A Peierls distortion of the Kondo lattice model on the chain at n = 1

Spin-½ electrons move on an infinite one-dimensional lattice with sites A and B in each cell. Each site i also has a localized spin ½, labelled i′. Each cell's bonds, with the far end's cell offset in brackets, are A–B, B–A(1). Each site has two bonds.

  H = −Σ_bonds t T_ij + Σ_sites J_K S_i·S_i′,

with T_ij = Σ_σ (c†_iσ c_jσ + h.c.) and S_i the spin at i. Here t = 1 and J_K = 4. There is n = 1 electron per site, and e is the ground-state energy per site. A static distortion multiplies t by 1 + u on A–B, and by 1 − u on B–A(1), at an elastic cost Ku² per site, with |u| ≤ 1. For which K does the minimum of Φ = e(u) + Ku² provably lie at u ≠ 0, and where?

Bounds on e, Φ and |u| are rounded outwards (lower ones down, upper ones up), and the limits on K down. Gaps come from the printed numbers.

Lower bounds come from Anderson's argument. In a symmetry-averaged state equivalent terms have equal means, so one cell of H has the same mean as any cluster operator h with the same total coefficient for each type of term. That mean is at least the lowest level of h over all particle numbers. All sites are equivalent. At u ≠ 0 only the symmetries that keep the distortion count, so some types split. The coefficients are optimized on the sites A0 B0 A1, and then on A0 B0 A1 B1 A2, there with T_ij and S_i·S_j allowed on further pairs, in 5 s a point. Sites are named by position, so B1 is site B of cell 1. Upper bounds are from matrix-product states of bond dimension up to 56. The gap between the two is given relative to the energy 0.1708 that the undistorted trial state gains over uncorrelated sites, filled at random so as to minimize just the on-site terms. At u = 0 these have energy −3.0000.

At u = 0, with sites numbered from 1 as listed, the coefficients on three sites round to
  h = −2(T_12 + T_23)/2 + 0.09(S_1·S_1′ + S_3·S_3′)/2 + 7.91 S_2·S_2′.
With 0, 1, 2, … electrons the lowest levels are about 0.00, −6.25, −6.318, −6.350, −6.318, −6.25, 0.00. The proved minimum gives e ≥ −6.3500/2 = −3.1750.

At u = 0.5, the coefficients on three sites round to
  h = −1.5 T_12 − 0.5 T_23 + 0.2 S_1·S_1′ + 7.8 S_2·S_2′.
The levels are about 0.00, −6.25, −6.446, −6.447, −6.446, −6.25, 0.00. The proved minimum gives e ≥ −6.4466/2 = −3.2233.

The table's other lower bounds, including all those on 5 sites, come from separate certificates that are not shown. Unless stated otherwise, what follows uses the better lower bound in each row.
u | lower bound, 3 sites | lower bound, 5 sites | upper bound | gap
0 | −3.1750 | −3.1716 | −3.1708 | 0.47%
0.1 | −3.1768 | −3.1736 | – | –
0.2 | −3.1825 | −3.1796 | −3.1788 | 0.47%
0.3 | −3.1921 | −3.1896 | −3.1889 | 0.41%
0.4 | −3.2057 | −3.2035 | −3.2029 | 0.35%
0.5 | −3.2233 | −3.2215 | −3.2211 | 0.23%
0.6 | −3.2449 | −3.2436 | −3.2432 | 0.23%
0.8 | −3.3003 | −3.2999 | −3.2997 | 0.12%
1 | −3.3723 | −3.3723 | – | –

The lattice distorts if some trial state has Φ below the lower bound at u = 0:
  u = 0.2: (−3.1716 + 3.1788)/0.2² proves it for K < 0.180
  u = 0.3: (−3.1716 + 3.1889)/0.3² proves it for K < 0.192
  u = 0.4: (−3.1716 + 3.2029)/0.4² proves it for K < 0.195
  u = 0.5: (−3.1716 + 3.2211)/0.5² proves it for K < 0.198
  u = 0.6: (−3.1716 + 3.2432)/0.6² proves it for K < 0.198
  u = 0.8: (−3.1716 + 3.2997)/0.8² proves it for K < 0.200
So u ≠ 0 for every K < 0.200. The bound from three sites would reach K < 0.194. If the trial energy at u = 0 were exact, the limit would be 0.201.

A symmetry reverses u, and e is concave in u since H is linear in it. So between grid points e lies above the chords of the lower bounds. At K = 0.16 the best trial state has Φ ≤ −3.2997 + 0.16 × 0.8² ≤ −3.1973.
range of u | slope of the chord | Φ is at least | verdict
0 to 0.1 | −0.02 | −3.1723 | excluded
0.1 to 0.2 | −0.06 | −3.1733 | excluded
0.2 to 0.3 | −0.1 | −3.1752 | excluded
0.3 to 0.4 | −0.139 | −3.1779 | excluded
0.4 to 0.5 | −0.18 | −3.1815 | excluded
0.5 to 0.6 | −0.221 | −3.1860 | excluded
0.6 to 0.8 | −0.2815 | −3.1975 | possible
0.8 to 1 | −0.362 | −3.2123 | possible
Solving for the crossings, and rounding outwards, leaves 0.79 ≤ |u| ≤ 1.

At K = 0.11, u = 0.8 gives Φ ≤ −3.2293, which leaves 0.79 ≤ |u| ≤ 1. At K = 0.3, u = 0 gives Φ ≤ −3.1708, which leaves |u| ≤ 0.1. At K = 1, u = 0 gives Φ ≤ −3.1708, which leaves |u| ≤ 0.04.